Quenched free energy of a disordered Widom–Rowlinson chain

Two species share an infinite chain, one particle to a site, and unlike ones may not be neighbours. A step adds a site, with weight u or v for a particle of the first or second species, or w if it is empty. Steps are independently of type A with (u, v) = (4, 1) or B with (u, v) = (1, 4), with probabilities 4/5 and 1/5, and w = 1 throughout. Bound γ = lim ⟨ln Z⟩/N = −βf per step.

Bounds are rounded outwards (lower ones down, upper ones up), as are the least and greatest ratios below. Gaps come from the printed numbers.

The state is the last site: empty, first or second species. From the old state (row) to the new (column), the transfer matrices are A = [1 4 1; 1 4 0; 1 0 1] and B = [1 1 4; 1 1 0; 1 0 4].

By Jensen, averaging Z itself bounds γ from above: (4/5)A + (1/5)B = [5 17 8; 5 17 0; 5 0 8]/5 has the characteristic polynomial 25λ³ − 150λ² + 136λ + 136 and top eigenvalue 4.5365, so γ ≤ 1.5122. Multiplying each type's matrix by some c > 0 only adds ⟨ln c⟩ to γ, but can improve this annealed bound (Morita). Annealing shifts the types' frequencies to 0.883 and 0.117, and c = (3, 5) counters that. It gives [17 53 32; 17 53 0; 17 0 32]/5, with eigenvalue 14.7325, and subtracting (4/5) ln 3 + (1/5) ln 5 leaves γ ≤ 1.4893. Such weights on runs of 2, 3 and 4 steps give 1.48647, 1.48598 and 1.485865. From below, ln Z is convex in the entries' logarithms, so each entry may be replaced by its geometric mean: [1 3.03143 1.31951; 1 3.03143 0; 1 0 1.31951] has eigenvalue 4.1574, and γ ≥ 1.4248.

End the product of matrices with the column e = (4, 4, 1), which doesn't change γ. A step M after the k steps W multiplies Z by a weighted mean of the ratios of WMe's components to We's, whatever came earlier. So the mean logarithms of the least and greatest ratio bound γ.
k = 0: Ae = (21, 20, 5): 5 to 21/4; Be = (12, 8, 8): 2 to 8. So (4/5) ln 5 + (1/5) ln 2 ≤ γ ≤ (4/5) ln(21/4) + (1/5) ln 8, or 1.426 ≤ γ ≤ 1.743.
k = 1: AAe = (106, 101, 26): 106/21 to 26/5; ABe = (52, 44, 20): 11/5 to 4; BAe = (61, 41, 41): 61/12 to 41/8; BBe = (52, 20, 44): 5/2 to 11/2. So (16/25) ln(106/21) + (4/25) ln(11/5) + (4/25) ln(61/12) + (1/25) ln(5/2) ≤ γ ≤ (16/25) ln(26/5) + (4/25) ln 4 + (4/25) ln(41/8) + (1/25) ln(11/2), or 1.459 ≤ γ ≤ 1.607.
k = 2: AAAe = (536, 510, 132): 510/101 to 66/13; AABe = (248, 228, 72): 228/101 to 36/13; ABAe = (266, 225, 102): 51/10 to 133/26; ABBe = (176, 132, 96): 3 to 24/5; BAAe = (311, 207, 210): 207/41 to 210/41; BABe = (176, 96, 132): 96/41 to 132/41; BBAe = (266, 102, 225): 51/10 to 133/26; BBBe = (248, 72, 228): 18/5 to 57/11. So 1.473 ≤ γ ≤ 1.534.
k = 3: AAAAe = (2708, 2576, 668): 5.050 to 167/33; AAABe = (1232, 1160, 320): 116/51 to 80/33; AABAe = (1268, 1166, 368): 46/9 to 583/114; AABBe = (800, 704, 272): 176/57 to 34/9; ABAAe = (1349, 1139, 521): 5.062 to 521/102; ABABe = (692, 560, 308): 112/45 to 154/51; ABBAe = (899, 674, 491): 337/66 to 491/96; ABBBe = (764, 536, 476): 134/33 to 119/24; BAAAe = (1574, 1046, 1064): 5.053 to 76/15; BAABe = (764, 476, 536): 476/207 to 268/105; BABAe = (899, 491, 674): 337/66 to 491/96; BABBe = (692, 308, 560): 77/24 to 140/33; BBAAe = (1358, 518, 1151): 259/51 to 5.116; BBABe = (800, 272, 704): 8/3 to 704/225; BBBAe = (1268, 368, 1166): 46/9 to 583/114; BBBBe = (1232, 320, 1160): 40/9 to 290/57. The unrounded ratios give 1.480 ≤ γ ≤ 1.507.

Gaps are relative to the plain annealed bound's excess over the last row's midpoint, 0.0264.
k | sequences | γ ≥ | γ ≤ | gap | time
3 | 16 | 1.480 | 1.507 | 102% | <0.01 s
4 | 32 | 1.483 | 1.495 | 45% | <0.01 s
5 | 64 | 1.4848 | 1.4898 | 19% | <0.01 s
6 | 128 | 1.4854 | 1.4876 | 8.3% | <0.01 s
7 | 256 | 1.48564 | 1.48659 | 3.6% | <0.01 s
8 | 512 | 1.48575 | 1.48617 | 1.6% | <0.01 s
10 | 2,048 | 1.485819 | 1.485899 | 0.30% | 0.02 s
12 | 8,192 | 1.485832 | 1.485848 | 0.061% | 0.06 s
14 | 32,768 | 1.4858349 | 1.4858378 | 0.011% | 0.2 s
16 | 131,072 | 1.48583537 | 1.48583592 | 0.0021% | 0.8 s

The periodic chain AABAA = [362 1208 146; 329 1116 125; 110 344 54] grows at 1.4645 per step, below γ. Long pure stretches, with eigenvalues 5.0514 and 5.0514, give 1.6197, above γ.